Frustrated array of π junctions at offset charge 1/2 on the checkerboard lattice: moment bootstrap

On the infinite checkerboard lattice (a square lattice with both diagonals in every second square), each site has a phase θ and an integer charge n = −i∂/∂θ. A site has 4 square bonds and 2 diagonal bonds. With ν = n − 1/2 and θ_ij = θ_i − θ_j,
H = ½ Σ ν_i² + (1/3) Σ_square cos θ_ij + (1/3) Σ_diagonal cos θ_ij.
Bound the ground-state energy per site, e.

Bounds and proved ranges are rounded outwards (lower ends down, upper ends up). Gaps come from the rounded bounds.

A first lower bound is an uncertainty relation. Let C + iS = −(1/3) Σ_square exp i(θ − θ_j) − (1/3) Σ_diagonal exp i(θ − θ_j) around a site, so that C² + S² ≤ 4. For A = ν − i(0.4)S, A†A ≥ 0 reads ν² ≥ 0.4C − 0.16S². A site's energy is at least ½ν² − ½C ≥ 0.08C² − 0.3C − 0.32, so e ≥ −0.60125. Using instead ν² ≥ 1/4 and C ≤ 2 gives −7/8.

Trial states give the upper bounds 0.012 from a mean-field product with ⟨n⟩ = 0.50 and |⟨exp iθ⟩| = 0.65; −0.007 from a product of clusters of 4 sites.

The bootstrap works with the moments of a large periodic lattice's ground state, which stays a ground state when averaged over the space group, complex conjugation, the global phase and (θ, ν) → (−θ, −ν). Let 1 be a neighbour of site 0 across a square bond and 2 be a neighbour across a diagonal bond, with a prime for another such neighbour, and average over the choices. Products are Weyl-ordered. Then
e = ½⟨ν²⟩ + (2/3)⟨cos(θ₀ − θ₁)⟩ + (1/3)⟨cos(θ₀ − θ₂)⟩.
Minimizing this under constraints that the ground state obeys gives a lower bound. For any operators O, the matrix ⟨O†O′⟩ is positive (positivity), and ⟨[H, O]⟩ = 0 (stationarity). As no O can lower the energy, the matrix G(O, O′) = ½⟨O†[H, O′] + O′†[H, O]⟩ is positive too (stability). For example,
⟨[H, ν₀ exp i(θ₀ − θ₁)]⟩ = 1/6 + ½⟨cos(θ₁ − θ₁′)⟩ + (1/3)⟨cos(θ₁ − θ₂)⟩ − ⟨ν₀ν₁ cos(θ₀ − θ₁)⟩ + ⟨ν₀² cos(θ₀ − θ₁)⟩ − (1/6)⟨cos(2θ₀ − 2θ₁)⟩ − ½⟨cos(2θ₀ − θ₁ − θ₁′)⟩ − (1/3)⟨cos(2θ₀ − θ₁ − θ₂)⟩ = 0
⟨[H, ν₀ exp i(θ₀ − θ₂)]⟩ = 1/6 + (2/3)⟨cos(θ₁ − θ₂)⟩ + (1/6)⟨cos(θ₂ − θ₂′)⟩ − ⟨ν₀ν₂ cos(θ₀ − θ₂)⟩ + ⟨ν₀² cos(θ₀ − θ₂)⟩ − (1/6)⟨cos(2θ₀ − 2θ₂)⟩ − (2/3)⟨cos(2θ₀ − θ₁ − θ₂)⟩ − (1/6)⟨cos(2θ₀ − θ₂ − θ₂′)⟩ = 0
G(ν, ν) = −(2/3)⟨cos(θ₀ − θ₁)⟩ − (1/3)⟨cos(θ₀ − θ₂)⟩
G(exp(iθ), exp(iθ)) = 1/2
G(ν exp(iθ), ν exp(iθ)) = 1/8 + (3/2)⟨ν²⟩ − (2/3)⟨cos(θ₀ − θ₁)⟩ − (1/3)⟨cos(θ₀ − θ₂)⟩
G(exp(iθ), ν exp(iθ)) = 1/4 + ⟨ν²⟩

The first rung is positivity for the operators 1, ν₀, and ν_j and exp ±iθ_0j for the 6 neighbours j of site 0. Later rungs add stationarity and stability, which grow with the moments in use, and these groups of operators (not counting any that the first rung has):
phases (23 operators): exp iθ within two steps
two-step (62 operators): exp iθ_ik for two-step paths ijk that contain site 0
doubles (12 operators): exp 2iθ_ij on bonds at site 0
kicks (38 operators): exp iθ_i times 1, ν_i, ν_j or exp iθ_ij on the same bonds
currents (24 operators): ν_i exp ±iθ_ij there
integers: ⟨O†N(N − 1)O′⟩ is positive for phase factors O, as N = n₀ or n₀ + n_j is a whole number
Each dual certificate is checked in interval arithmetic. Its residual is controlled by a priori bounds from ⟨ν²⟩ ≤ 2.3, which holds because e is at most the energy of n = 0.

Each row keeps the earlier constraints. Where there was a choice, the first column shows the gap that each candidate would leave, and the best was taken. Gaps to −0.007 are relative to the best trial state's gain over the state n = 0, which is 1/8 + 0.007 = 0.132.
gap if added | added | moments | largest matrix | e ≥ | gap | seconds (other candidates excluded)
– | first rung | 21 | 20 | −0.171 | 124% | 0.02
phases 124%, two-step 106%, doubles 124%, kicks 89%, currents 90%, integers 104%, stationarity 124%, stability 124% | kicks | 72 | 38 | −0.125 | 89% | 0.03
phases 89%, two-step 89%, doubles 89%, currents 89%, integers 68%, stationarity 89%, stability 89% | integers | 185 | 38 | −0.097 | 68% | 0.08
phases 68%, two-step 68%, doubles 68%, currents 66%, stationarity 64%, stability 65% | stationarity | 185 | 38 | −0.091 | 64% | 0.08
phases 62%, two-step 64%, doubles 64%, currents 63%, stability 57% | stability | 404 | 38 | −0.082 | 57% | 0.3
phases 57%, two-step 56%, doubles 57%, currents 53% | currents | 404 | 44 | −0.077 | 53% | 0.5
phases 53%, two-step 51%, doubles 52% | two-step | 1443 | 106 | −0.074 | 51% | 6
phases 51%, doubles 50% | doubles | 1573 | 118 | −0.073 | 50% | 6
– | phases | 1713 | 118 | −0.073 | 50% | 11
The last rung has 109 stationarity equations. Its gap is 81% without integers, 59% without stability, 56% without currents, 54% without kicks, 53% without stationarity, 52% without two-step, 51% without doubles and still 50% without phases.

Some optimal moments of the first and last rungs follow. They are uncertified, and quantities at an optimum use their unrounded values. Extremizing a moment on the last rung, with the energy held below the best trial state's, proves a range for it. A dash marks a first-rung moment that isn't in e, or a range that wasn't calculated.
moment | first rung | last rung | proved range
⟨ν²⟩ | 0.11 | 0.28 | 0.26 to 0.44
⟨cos(θ₀ − θ₁)⟩ | −0.23 | −0.21 | −0.54 to 0.02
⟨cos(θ₀ − θ₂)⟩ | −0.23 | −0.21 | −0.60 to 0.46
⟨ν₀ν₁⟩ | – | −0.044 | –
⟨cos(2θ₀ − 2θ₁)⟩ | – | 0.115 | –
At the last optimum, G(exp(iθ), ν exp(iθ))² ≤ G(exp(iθ), exp(iθ)) G(ν exp(iθ), ν exp(iθ)) reads 0.528² ≤ 0.500 × 0.753. In all, −0.073 ≤ e ≤ −0.007.

With kicks, integers, stationarity, stability and currents added, at other Josephson couplings:
factor | e ≥ | trial state's e | ⟨ν²⟩
1/4 | 0.082 | 0.099 | 0.251 to 0.289
1/2 | 0.033 | 0.067 | 0.253 to 0.338
2 | −0.33 | −0.19 | 0.26 to 0.60
4 | −0.83 | −0.63 | 0.31 to 0.82